3-state Potts model on the honeycomb lattice, with J₁, J₂, J₄, J₅ and J₆

The infinite honeycomb lattice consists of the integer points (x, y) with x − y not divisible by 3, with metric R² = x² + xy + y². Each site has one of 3 colours s, and H = Σ J δ(sᵢ, sⱼ), counting each pair once, with couplings labelled by symmetry class.

class | R² | example | pairs per site
1 | 1 | (1,0) to (0,1) | 3/2
2 | 3 | (2,0) to (0,1) | 3
4 | 7 | (−2,0) to (0,1) | 3
5 | 9 | (−2,0) to (1,0) | 3
6 | 12 | (−2,0) to (0,2) | 3

Bound the ground-state energy per site, E₀, for (J₁, J₂, J₄, J₅, J₆) = (5, 1, −1, −1, 1), (10, 1, 5, −3, 1) and (12, −10, 1, 12, 5).

With spatial averages P = ⟨δ(sᵢ, sⱼ)⟩, the energy per site is E = (3/2)J₁P₁ + 3J₂P₂ + 3J₄P₄ + 3J₅P₅ + 3J₆P₆. An inequality that holds in every state of a small cluster can be averaged over all the cluster's symmetry images. That makes it a linear constraint on these moments in any configuration, periodic or not. Below, a, b, c, … are the values on a cluster's sites, in order, and brackets give the classes of their pairs. Each step adds a constraint that the last optimum violates, and minimizes E again. The steps were picked from a wider search, with the final certificate known.

For (5, 1, −1, −1, 1), E = (15/2)P₁ + 3P₂ − 3P₄ − 3P₅ + 3P₆. Term by term, E ≥ −6 at the moments (P₁, P₂, P₄, P₅, P₆) = (0, 0, 1, 1, 0).
On the triangle a (−2,0), b (1,0), c (0,1) [bc in class 1; ac in 4; ab in 5], weights −1, 1, 1 give ⟨Σ N²⟩ = 3 + 2P₁ − 2P₄ − 2P₅ ≥ 1, or L₁ = 1 + P₁ − P₄ − P₅ ≥ 0. Here N is the total weight of the sites of one colour, and 3 integers with a given sum have the least Σ N² when as equal as possible. It was −1 at the last optimum; now linear programming gives E ≥ −3 at (0, 0, 1, 0, 0).
On the centred triangle a (1,−1), b (1,0), c (2,0), d (0,1) [ab, bc, bd in 1; ac, ad, cd in 2], unit weights give ⟨Σ N²⟩ = 4 + 6P₁ + 6P₂ ≥ 4+1+1, or L₂ = −1 + 3P₁ + 3P₂ ≥ 0. It was −1; now E ≥ −2 at (0, 1/3, 1, 0, 0).
On a (1,0), b (0,1), c (3,1), d (0,2) [ab, bd in 1; ad in 2; ac, cd in 4; bc in 5], weights 1, 1, −1, 1 give ⟨Σ N²⟩ = 4 + 4P₁ + 2P₂ − 4P₄ − 2P₅ ≥ 1+1, or L₃ = 1 + 2P₁ + P₂ − 2P₄ − P₅ ≥ 0. It was −2/3, but (0, 1/3, 1/3, 2/3, 0) still reaches −2.
On a (2,−2), b (−2,0), c (1,0), d (0,2) [ac, cd in 2; bc in 5; ab, ad, bd in 6], weights 1, 1, −1, 1 give ⟨Σ N²⟩ = 4 − 4P₂ − 2P₅ + 6P₆ ≥ 1+1, or L₄ = 1 − 2P₂ − P₅ + 3P₆ ≥ 0. It was −1/3; now E ≥ −5/3 at (0, 1/3, 1/3, 2/3, 1/9).
On a (0,−1), b (1,−1), c (−2,0), d (1,0), e (0,2) [ab, bd in 1; ac, ad, de in 2; bc, be in 4; ae, cd in 5; ce in 6], weights 1, 1, −1, 1, −1 give ⟨Σ N²⟩ = 5 + 4P₁ − 2P₂ − 4P₄ − 4P₅ + 2P₆ ≥ 1, or L₅ = 2 + 2P₁ − P₂ − 2P₄ − 2P₅ + P₆ ≥ 0. It was −2/9; now E ≥ −3/2 at (0, 1/3, 1/2, 1/3, 0).
The certificate is E + 3/2 = (3/2)L₂ + (3/4)L₃ + (3/4)L₄ + (3/4)L₅, in which no term is negative. From above, a search of periodic cells suggests colour 1 where y ≡ 0 mod 3; colour 2 for 2; otherwise colour 3 (6-site √3×√3 cell). Per cell 3 of 9, 0 of 18, 6 of 18, 18 of 18 and 0 of 18 pairs are alike, and the moments are (1/3, 0, 1/3, 1, 0), so E₀ = −3/2.
Relative to the ordering energy (a uniformly random configuration’s energy minus this one’s), 5/2 + 3/2 = 4, the gap went 113%, 38%, 13%, 13%, 4.2%, 0, and dropping one constraint reopens it to 38% (L₂) or 4.2% (L₅). Dropping just L₃ or L₄ costs nothing. The simpler choice of colour 1 where x − y ≡ 1 mod 3; otherwise colour 2 (2-site cell) has moments (0, 1, 0, 1, 1), so the certificate's nonzero terms are L₂ = 2, L₃ = 1 and L₄ = 1, and it lies (3/2)·2 + (3/4)·1 + (3/4)·1 = 9/2 above the lower bound.

For (10, 1, 5, −3, 1), E = 15P₁ + 3P₂ + 15P₄ − 9P₅ + 3P₆. With L₁ to L₅, E ≥ −7 at (0, 1/3, 0, 1, 1/3).
On a (0,−2), b (1,0), c (2,0), d (−1,1) [bc in 1; bd in 2; ab, ad, cd in 4; ac in 6], unit weights give ⟨Σ N²⟩ = 4 + 2P₁ + 2P₂ + 6P₄ + 2P₆ ≥ 4+1+1, or L₆ = −1 + P₁ + P₂ + 3P₄ + P₆ ≥ 0. It was −1/3; now E ≥ −6 at (0, 1/3, 0, 1, 2/3).
On (1,0), (4,0), (0,2) [ac in 2; ab in 5; bc in 6], weights 1, −1, 1 give ⟨Σ N²⟩ = 3 + 2P₂ − 2P₅ − 2P₆ ≥ 1, or L₇ = 1 + P₂ − P₅ − P₆ ≥ 0. It was −1/3, but (0, 1/2, 0, 1, 1/2) still reaches −6.
On a (0,−1), b (1,−1), c (1,0), d (2,0), e (2,1), with [ab] for δ(a, b), add these lines, whose means follow the arrows:
  2([ab] + [bc] + [cd] + [de]) → 8P₁
  2[bd] + [ac] + [ce] → 4P₂
  2([ad] + [be]) → 4P₄
  [ae] → P₆
Over 3⁵ states the least sum is 3, so L₈ = −3 + 8P₁ + 4P₂ + 4P₄ + P₆ ≥ 0. It was −1/2; now E ≥ −27/5 at (0, 3/5, 0, 1, 3/5).
On a (2,−2), b (1,−1), c (−2,0), d (−1,0), e (0,1), f (0,2), add:
  2([ab] + [cd] + [ef]) → 6P₁
  [bd] + [be] + [de] → 3P₂
  2([ad] + [ae] + [bc] + [bf] + [ce] + [df]) → 12P₄
  [ac] + [af] + [cf] → 3P₆
Over 3⁶ states the least sum is 4, so L₉ = −4 + 6P₁ + 3P₂ + 12P₄ + 3P₆ ≥ 0. It was −2/5; now E ≥ −5 at (0, 2/3, 0, 1, 2/3).
The certificate is E + 5 = L₉ + 9P₁ + 3P₄ + 9(1 − P₅). Take colour 1 at (0,1); colour 2 at (2,0), (1,2); otherwise colour 3, with periods (3,0), (0,3) (6-site √3×√3 cell). Per cell 0 of 9, 12 of 18, 0 of 18, 18 of 18 and 12 of 18 pairs are alike, which matches the optimum, so E₀ = −5.
Relative to the ordering energy, 9 + 5 = 14, the gap went 14%, 7.1%, 7.1%, 2.9%, 0, and dropping one constraint reopens it to 2.9% (L₉). For general couplings the multipliers are (3J₂ − 3J₆)/2 on L₇, (J₂ + J₆)/2 on L₉, (3J₁ − 6J₂ − 6J₆)/2 on P₁, 3J₄ − 6J₂ − 6J₆ on P₄ and (3J₆ − 3J₂ − 6J₅)/2 on (1 − P₅). Varying J₂ alone, the proof holds for 1 ≤ J₂ ≤ 3/2.

For (12, −10, 1, 12, 5), E = 18P₁ − 30P₂ + 3P₄ + 36P₅ + 15P₆. With L₁ to L₉, E ≥ −25 at (0, 1, 0, 0, 1/3).
On (−1,0), (2,0), (0,1) [ac, bc in 2; ab in 5], weights 1, 1, −1 give ⟨Σ N²⟩ = 3 − 4P₂ + 2P₅ ≥ 1, or L₁₀ = 1 − 2P₂ + P₅ ≥ 0. It was −1; now E ≥ −57/4 at (0, 1/2, 1/4, 0, 0).
On the centred triangle a (−1,0), b (2,0), c (0,1), d (−1,3) [ac, bc, cd in 2; ab, ad, bd in 5], weights 1, 1, −1, 1 give ⟨Σ N²⟩ = 4 − 6P₂ + 6P₅ ≥ 1+1, or L₁₁ = 1 − 3P₂ + 3P₅ ≥ 0. It was −1/2; now E ≥ −35/4 at (0, 1/3, 5/12, 0, 0).
On a (0,−2), b (1,0), c (2,0), d (−2,2) [bc in 1; ab, bd in 4; ac, ad, cd in 6], unit weights give ⟨Σ N²⟩ = 4 + 2P₁ + 4P₄ + 6P₆ ≥ 4+1+1, or L₁₂ = −1 + P₁ + 2P₄ + 3P₆ ≥ 0. It was −1/6; now E ≥ −17/2 at (0, 1/3, 1/2, 0, 0).
On the sites of L₄, unit weights give ⟨Σ N²⟩ = 4 + 4P₂ + 2P₅ + 6P₆ ≥ 4+1+1, or L₁₃ = −1 + 2P₂ + P₅ + 3P₆ ≥ 0. It was −1/3; now E ≥ −47/6 at (0, 4/9, 1/2, 1/9, 0).
On a (2,−2), b (0,−1), c (1,−1), d (3,−1), e (1,0), f (2,0), g (−1,1), k (0,1), l (2,1), m (0,2), add:
  5([ac] + [bc] + [df] + [fl] + [gk] + [km]) + [ce] + [ef] + [ek] → 33P₁
  2([ab] + [dl] + [gm]) + [ad] + [bg] + [lm] − 2([ae] + [be] + [cf] + [ck] + [de] + [eg] + [el] + [em] + [fk]) → −9P₂
  3([ag] + [al] + [bd] + [bm] + [dm] + [gl]) → 18P₅
  3([am] + [bl] + [dg]) → 9P₆
Over 3¹⁰ states the least sum is 0, so L₁₄ = 11P₁ − 3P₂ + 6P₅ + 3P₆ ≥ 0. It was −2/3; now E ≥ −41/6 at (2/33, 4/9, 31/66, 1/9, 0).
On the sites of L₁₄, add:
  8([ac] + [bc] + [df] + [fl] + [gk] + [km]) + 2([ce] + [ef] + [ek]) → 54P₁
  3([ab] + [dl] + [gm]) + 2([ad] + [bg] + [lm]) − 4([ae] + [be] + [cf] + [ck] + [de] + [eg] + [el] + [em] + [fk]) → −21P₂
  −([ak] + [bf] + [cl] + [cm] + [dk] + [fg]) → −6P₄
  4([ag] + [al] + [bd] + [bm] + [dm] + [gl]) → 24P₅
  5([am] + [bl] + [dg]) → 15P₆
Over 3¹⁰ states the least sum is −6, so L₁₅ = 2 + 18P₁ − 7P₂ − 2P₄ + 8P₅ + 5P₆ ≥ 0. It was −7/99; now E ≥ −224/33 at (2/33, 43/99, 5/11, 10/99, 1/99).
On a (2,−3), b (0,−2), c (3,−2), d (1,−1), e (4,−1), f (−1,0), g (2,0), k (0,1), l (3,1), m (−2,2), o (1,2), p (−1,3), add:
  3([ab] + [el] + [mp]) + [ac] + [bf] + [ce] + [fm] + [lo] + [op] − 2([cd] + [cg] + [df] + [fk] + [go] + [ko]) − 4([ad] + [bd] + [eg] + [gl] + [km] + [kp]) − 5([dg] + [dk] + [gk]) → −36P₂
  5([ck] + [do] + [fg]) + 4([af] + [ag] + [bc] + [bk] + [cl] + [de] + [dm] + [eo] + [fp] + [gp] + [kl] + [mo]) → 63P₅
  3([ak] + [bg] + [dl] + [dp] + [ek] + [gm]) + 2([ae] + [bm] + [cf] + [co] + [fo] + [lp]) → 30P₆
Over 3¹² states the least sum is −6, so L₁₆ = 2 − 12P₂ + 21P₅ + 10P₆ ≥ 0. It was −98/99; now E ≥ −4697/739 at (24/739, 1055/2217, 278/739, 316/2217, 53/739).
The certificate is E + 4697/739 = (9463/1478)L₁₁ + (3075/1478)L₁₂ + (735/1478)L₁₄ + (429/739)L₁₅ + (645/1478)L₁₆. Take colour 1 where 7x + 2y ≡ 1, 2, 5, 11, 14, 25, 28, 34, 37, 38 mod 45; colour 2 for 4, 7, 8, 16, 17, 20, 26, 29, 40, 43; otherwise colour 3 (30-site cell). Per cell 0 of 45, 42 of 90, 24 of 90, 12 of 90 and 18 of 90 pairs are alike, and the moments are (0, 7/15, 4/15, 2/15, 1/5), so −4697/739 ≤ E₀ ≤ −27/5. The gap, (3075/1478)·(2/15) + (429/739)·(4/15) + (645/1478)·(6/5) = 3532/3695, comes from L₁₂ = 2/15, L₁₅ = 4/15 and L₁₆ = 6/5. The search did not close it.
Relative to the ordering energy, 14 + 27/5 = 97/5, the gap went 101%, 46%, 17%, 16%, 13%, 7.4%, 7.2%, 4.9%, and dropping one constraint widens it to 15% (L₁₁), 8.8% (L₁₂), 5.6% (L₁₄), 5.4% (L₁₅) or 7.2% (L₁₆). The simpler choice of colour 1 at (0,−1), (2,0), (4,0), (0,1), (5,1), (1,2); colour 2 at (−1,0), (1,0), (2,1), (0,2), (0,4), (1,5); otherwise colour 3, with periods (3,3), (−3,6) (18-site 3×3 cell) has moments (0, 1/3, 1/3, 0, 1/3), so the certificate's nonzero terms are L₁₂ = 2/3, L₁₅ = 2/3 and L₁₆ = 4/3, and it lies (3075/1478)·(2/3) + (429/739)·(2/3) + (645/1478)·(4/3) = 1741/739 above the lower bound.

The searches whose results were kept took 0.9 s.